Moment hierarchy for the spin-1/2 Heisenberg model on the pendant-spin kagome lattice, J = (1, 1)

Spins 1/2 sit on the infinite kagome lattice with one extra site hanging from every site. Its 2D cell has six sites (A1 to A3, B1 to B3), and A2(0,1) is A2 shifted by (0,1) cells. Each cell's nine bonds form two symmetry classes:
class 1, J₁ = 1: A1–A2, A1–A2(0,1), A1–A3, A1–A3(−1,1), A2–A3, A2–A3(−1,0) (making a connected net)
class 2, J₂ = 1: A1–B1, A2–B3, A3–B2 (to the pendant sites, making dimers)
H = Σ J Sᵢ·Sⱼ counts each bond once, with ħ = 1. Bound the ground-state energy per site, e.

Bounds and proved ranges are rounded outwards (lower ends down, upper ends up), and a tiny safety margin can shift even round values. Gaps and percentages come from the printed numbers.

Let c₁, c₂ be the means of ⟨S·S⟩ over each class. Then e = c₁ + 0.5 c₂. Squares give a first bound. Their four-spin terms cancel by S×S = iS, and an unbonded pair is given its extreme S·S.
Let S be A1's spin, and L₁ the sum over A2, A2(0,1), A3, A3(−1,1) and L₂ the spin of B1. For U = −2S − 0.2 L₁ − 0.5 L₂ + iS×(0.4 L₁ + L₂) and V = 1 + S·(0.4 L₁ + L₂),
  0 ≤ U†·U + V² = 4 + 2.88 S·L₁ + 6S·L₂ + 0.16 L₁² + 0.8 L₁·L₂ + L₂².
On average S·L₁ = 4c₁, S·L₂ = c₂, L₁² ≤ 5 + 4c₁, L₁·L₂ ≤ 1 and L₂² = 0.75, so 12.16 c₁ + 6c₂ ≥ −6.35.
Multiplying by 0.08224 gives e ≥ −0.52223 + R, with the remainder R = −0.00004 c₁ + 0.00656 c₂ (rounded away from zero). Since c₁ ≤ 1/4 and c₂ ≥ −3/4, R ≥ −0.00493. So e ≥ −0.5272.

Any state bounds e from above. These repeat a unit along the given cell vectors, perhaps with commuting or disjoint gates on top, so that interval arithmetic can evaluate them on the infinite lattice.
optimized unit | repeated by | e ≤
six unentangled spins | (1,0) (0,1) | −0.25 + 10⁻⁶
six spins with 9 commuting gates exp(−iθSᶻSᶻ), one a bond, in local axes | (1,0) (0,1) | −0.3915
two 12-site clusters | (2,0) (0,2) | −0.4250
two 12-site clusters joined by four 4-site gates | (2,0) (0,2) | −0.4443

The matrix ⟨P†Q⟩ over any list of operators is positive semidefinite in every state. A ground state averaged over symmetries keeps its energy, so entries can be equated under translations and 12 point operations, and many vanish or coincide by spin symmetries and time reversal. Optimizing over the remaining entries, or moments, is a semidefinite program, whose dual certificate is verified in interval arithmetic. Lists are centred on A1 and B1, with 1 included, and reach is the sum of an operator's sites' distances from the centre, in bonds. For example, with A1, A2, B1 as sites 0 to 2, the matrix's real part, summed over components, includes
P \ Q | S₀ | S₁ | S₂ | iS₀×S₁ | iS₀×S₂
S₀ | 3/4 | c₁ | c₂ | −c₁ | −c₂
S₁ | c₁ | 3/4 | ⟨S₁·S₂⟩ | c₁ | 0
S₂ | c₂ | ⟨S₁·S₂⟩ | 3/4 | 0 | c₂
iS₀×S₁ | −c₁ | c₁ | 0 | 3/8 − (1/2)c₁ | (1/2)⟨S₁·S₂⟩
iS₀×S₂ | −c₂ | 0 | c₂ | (1/2)⟨S₁·S₂⟩ | 3/8 − (1/2)c₂

rung | operators added (how many at each centre) | moments | e ≥ | relative gap to −0.4443 | uncertified c₁, c₂ | seconds
1 | Sᵢ to reach 1 (6+2) | 5 | −0.7501 | 69% | −0.38, −0.75 | <0.1
2 | Sᵢ to reach 4 (72+40) | 87 | −0.7501 | 69% | −0.38, −0.75 | <0.1
3 | Sᵢ·Sⱼ on bonds to reach 6 (57+23) | 176 | −0.5654 | 27% | −0.25, −0.63 | 0.2
4 | Sᵢ×Sⱼ on bonds to reach 6 (57+23) | 351 | −0.4622 | 4.0% | −0.16, −0.60 | 0.3
5 | rank-2 SᵢSⱼ on bonds to reach 6 (57+23) | 351 | −0.4622 | 4.0% | −0.16, −0.60 | 0.3
6 | products of spins two steps apart to reach 3 (96+12) | 964 | −0.4613 | 3.8% | −0.16, −0.61 | 1
7 | three-spin products to reach 3 (88+16) | 1377 | −0.4565 | 2.7% | −0.14, −0.63 | 3
8 | Sᵢ×Sⱼ on bonds to reach 10 (163+103); products of spins two steps apart to reach 4 (198+60); three-spin products to reach 5 (184+40) | 4454 | −0.4555 | 2.5% | −0.14, −0.63 | 56
Rank 2 is the symmetric traceless part of the tensor product, and pairs two steps apart get all three products. Three-spin products live on connected triples, as Sᵢ(Sⱼ·Sₖ) and Sᵢ·(Sⱼ×Sₖ). The levels of a two-arm star require c₁ + c₂ ≥ −1, but rungs 1 and 2 have −1.13 and −1.13. Rung 3 has −0.88.

Starting from rung 7's −0.4565, each group of operators is either dropped or extended by one shell, and the extensions' gains were used to choose rung 8:
operators | e ≥ if dropped | next reach (how many) | moments | e ≥ if extended
Sᵢ | −0.4580 | 5 (112+72) | 1717 | −0.4565
Sᵢ·Sⱼ on bonds | −0.4567 | 7 (91+47) | 1520 | −0.4565
Sᵢ×Sⱼ on bonds | −0.4585 | 7 (91+47) | 1663 | −0.4559
rank-2 SᵢSⱼ on bonds | −0.4565 | 7 (91+47) | 1806 | −0.4565
products of spins two steps apart | −0.4569 | 4 (198+60) | 2023 | −0.4564
three-spin products | −0.4613 | 4 (136+16) | 2015 | −0.4561
Dropping three-spin products costs most, 0.0048 or 39% of that rung's gap. Of the extensions that were run, that of Sᵢ×Sⱼ on bonds gains most, 0.0006 or 4.9% of that rung's gap. Adding Sᵢ·Sⱼ on bonds gained 0.1847 at first, but only 0.0002 of that is lost by dropping them now.

Rung 8 raises the −0.5272 worked out above to −0.4555, with a separate certificate that isn't printed. So −0.4555 ≤ e ≤ −0.4443, which is 0.1943 to 0.2055 below the unentangled state's −0.25. Diagonalizing 18 sites with periods (1,1) (1,−2) gives an uncertified −0.4563, which the lower bound rules out for the infinite lattice. Minimizing and maximizing a mean under rung 7 and e ≤ −0.4443 bounds it too.
symmetry-averaged mean | rung 8, uncertified | best trial state | proved range
c₁ | −0.142 | −0.119 | −0.184 to −0.094
c₂ | −0.627 | −0.651 | −0.701 to −0.521
S·S on A1–B2 (2 steps) | 0.112 | not run | 0.080 to 0.133
S·S on A1–A2(1,0) (2 steps) | 0.030 | not run | −0.058 to 0.128
S·S on A1–A1(1,0) (3 steps) | −0.013 | not run | −0.178 to 0.147
S·S on A1–B2(−1,0) (3 steps) | −0.031 | not run | −0.163 to 0.082
S·S on A1–B1(1,0) (4 steps) | 0.014 | not run | not run

At other values of J₂, rung 7 and a state with commuting gates, its repeating unit and angles chosen afresh for each row, give these bounds, beside the rung's uncertified means:
J₂ | e ≥ | e ≤ | relative gap | c₁ | c₂ | S·S on A1–B2
0.25 | −0.2610 | −0.2199 | 19% | −0.22 | −0.35 | 0.11
0.5 | −0.3145 | −0.2640 | 19% | −0.19 | −0.49 | 0.13
0.75 | −0.3814 | −0.3208 | 19% | −0.17 | −0.57 | 0.12
1.25 | −0.5369 | −0.4729 | 14% | −0.12 | −0.66 | 0.10
1.5 | −0.6208 | −0.5624 | 10% | −0.11 | −0.68 | 0.09
2 | −0.7950 | −0.7499 | 6.0% | −0.09 | −0.71 | 0.08